Critical couplings of the well e^(−r) − e^(−4r)/2, from Birman–Schwinger traces

In the continuum in three dimensions, H = −∇² − g v(r) (ħ = 1, mass ½), with v(r) = e^(−r) − e^(−4r)/2. Bound states with ℓ = 0 appear at couplings g₁ < g₂ < …. Bound the first two from the sums Tₙ = Σⱼ gⱼ⁻ⁿ, then repeat for v multiplied by e^(−r) and for v multiplied by r.

Bounds are rounded outwards (lower ones down, upper ones up). Percentages come from the printed numbers.

At zero energy the reduced radial function obeys f″ = −g v f. Starting from f(∞) = 1, it is regular when the Jost function D(g) = f(0) vanishes. In f = Σ(−g)ⁿfₙ, with f₀ = 1, each fₙ₊₁ is v fₙ integrated twice from infinity. With D = Σ(−g)ⁿdₙ:

v f₀ = e^(−r) − e^(−4r)/2
f₁ = e^(−r) − e^(−4r)/32
d₁ = 1 − 1/32 = 31/32 = 0.96875
v f₁ = e^(−2r) − 17e^(−5r)/32 + e^(−8r)/64
f₂ = e^(−2r)/4 − 17e^(−5r)/800 + e^(−8r)/4096
d₂ = 1/4 − 17/800 + 1/4096 = 23449/102400 ≈ 0.2289941
v f₂ = e^(−3r)/4 − 117e^(−6r)/800 + 1113e^(−9r)/102400 − e^(−12r)/8192
f₃ = e^(−3r)/36 − 13e^(−6r)/3200 + 371e^(−9r)/2764800 − e^(−12r)/1179648
d₃ = 1/36 − 13/3200 + 371/2764800 − 1/1179648 = 2109973/88473600 ≈ 0.02384862
d₄ ≈ 0.001391010, d₅ ≈ 0.00005179301

Decimals are shown rounded, and later steps use unrounded values. D is the determinant Π(1 − g/gⱼ) of a positive kernel, so T₁ = d₁, T₂ = d₁T₁ − 2d₂, and so on by Newton's identities:

T₂ = 961/1024 − 23449/51200 = 24601/51200 ≈ 0.48048828
T₃ = 762631/1638400 − 726919/3276800 + 2109973/29491200 = 464753/1474560 ≈ 0.31518080
T₄ ≈ 0.30533140 − 0.11002900 + 0.023103348 − 0.0055640410 ≈ 0.21284171
T₅ ≈ 0.14438625

Positivity means Tₙ^(−1/n) < g₁ < Tₙ₋₁/Tₙ. By Bonferroni's inequalities, the first zero of D cut off at order n is a lower bound for odd n and an upper one for even n. A validated node count gives 1.4726965 < g₁ < 1.4726966, and brackets give each printed bound's relative error, from the middle of that interval.

n | Tₙ^(−1/n) | Tₙ₋₁/Tₙ | zero at order n
1 | 1.03 (30%) | none | 1.03 (30%)
2 | 1.442 (2.1%) | 2.02 (37%) | 1.79 (22%)
3 | 1.4694 (0.22%) | 1.525 (3.6%) | 1.458 (1.0%)
4 | 1.47226 (0.030%) | 1.4809 (0.56%) | 1.47350 (0.055%)
5 | 1.472634 (0.0042%) | 1.4742 (0.10%) | 1.472665 (0.0021%)

Four traces also define a 2×2 Ritz problem, (T₁ − gT₂)(T₃ − gT₄) = (T₂ − gT₃)², or g² − 18.69224g + 25.42239 = 0. Its roots G₁ ≈ 1.47671 and G₂ ≈ 17.216 give g₁ ≤ 1.4768, 2.0 times closer than T₃/T₄, and g₂ ≤ 17.22. Taking G₂⁻⁴ ≈ 0.0000114 out of T₄ raises that trace's bound from 1.472264 to g₁ ≥ 1.472284, which removes 4.6% of its error. Taking G₁⁻² ≈ 0.45857 out of T₂ gives g₂ ≥ 6.75, which is 16% below the node count's g₂ ≈ 8.0114.

For v multiplied by e^(−r):
v f₀ = e^(−2r) − e^(−5r)/2
f₁ = e^(−2r)/4 − e^(−5r)/50
d₁ = 1/4 − 1/50 = 23/100 = 0.23
v f₁ = e^(−4r)/4 − 29e^(−7r)/200 + e^(−10r)/100
f₂ = e^(−4r)/64 − 29e^(−7r)/9800 + e^(−10r)/10000
d₂ = 1/64 − 29/9800 + 1/10000 = 25021/1960000 ≈ 0.01276582
v f₂ = e^(−6r)/64 − 1689e^(−9r)/156800 + 387e^(−12r)/245000 − e^(−15r)/20000
f₃ = e^(−6r)/2304 − 563e^(−9r)/4233600 + 43e^(−12r)/3920000 − e^(−15r)/4500000
d₃ = 1/2304 − 563/4233600 + 43/3920000 − 1/4500000 ≈ 0.0003117912
d₄ ≈ 4.264883×10⁻⁶
T₂ = 529/10000 − 25021/980000 = 26821/980000 ≈ 0.02736837
T₃ = 616883/98000000 − 575483/196000000 + 1649999/1764000000 = 541039/126000000 ≈ 0.004293960
T₄ ≈ 0.0009876109 − 0.0003493796 + 0.0000717120 − 0.0000170595 ≈ 0.0006928838
Then g² − 79.70363g + 454.4425 = 0, so 6.1636 ≤ g₁ ≤ 6.181 and, from T₂, 28.9 ≤ g₂ ≤ 73.6.

For v multiplied by r:
v f₀ = r e^(−r) − r e^(−4r)/2
f₁ = (2 + r)e^(−r) − (1/64 + r/32)e^(−4r)
d₁ = 2 − 1/64 = 127/64 = 1.984375
v f₁ = (2r + r²)e^(−2r) − (65r/64 + 17r²/32)e^(−5r) + (r/128 + r²/64)e^(−8r)
f₂ = (7/8 + r + r²/4)e^(−2r) − (427/20000 + 461r/8000 + 17r²/800)e^(−5r) + (7/131072 + r/4096 + r²/4096)e^(−8r)
d₂ = 7/8 − 427/20000 + 7/131072 = 69935383/81920000 ≈ 0.8537034
d₃ ≈ 0.1563590, d₄ ≈ 0.01577932
T₂ = 16129/4096 − 69935383/40960000 = 91354617/40960000 ≈ 2.230337
T₃ ≈ 4.425826 − 1.694068 + 0.4690770 ≈ 3.200835
T₄ ≈ 6.351657 − 1.904047 + 0.3102749 − 0.06311727 ≈ 4.694768
Then g² − 9.652088g + 6.105606 = 0, so 0.679360 ≤ g₁ ≤ 0.6806 and, from T₂, 3.74 ≤ g₂ ≤ 8.98.

In these two cases node counts give g₁ ≈ 6.1653 and 0.679457, and g₂ ≈ 34.299 and 4.3641, so g₂/g₁ goes from 5.44 to 5.56 and 6.42. Bargmann's 1/T₁ now falls short of g₁ by 29% and 26%, and T₂^(−1/2) by 2.0% and 1.5%.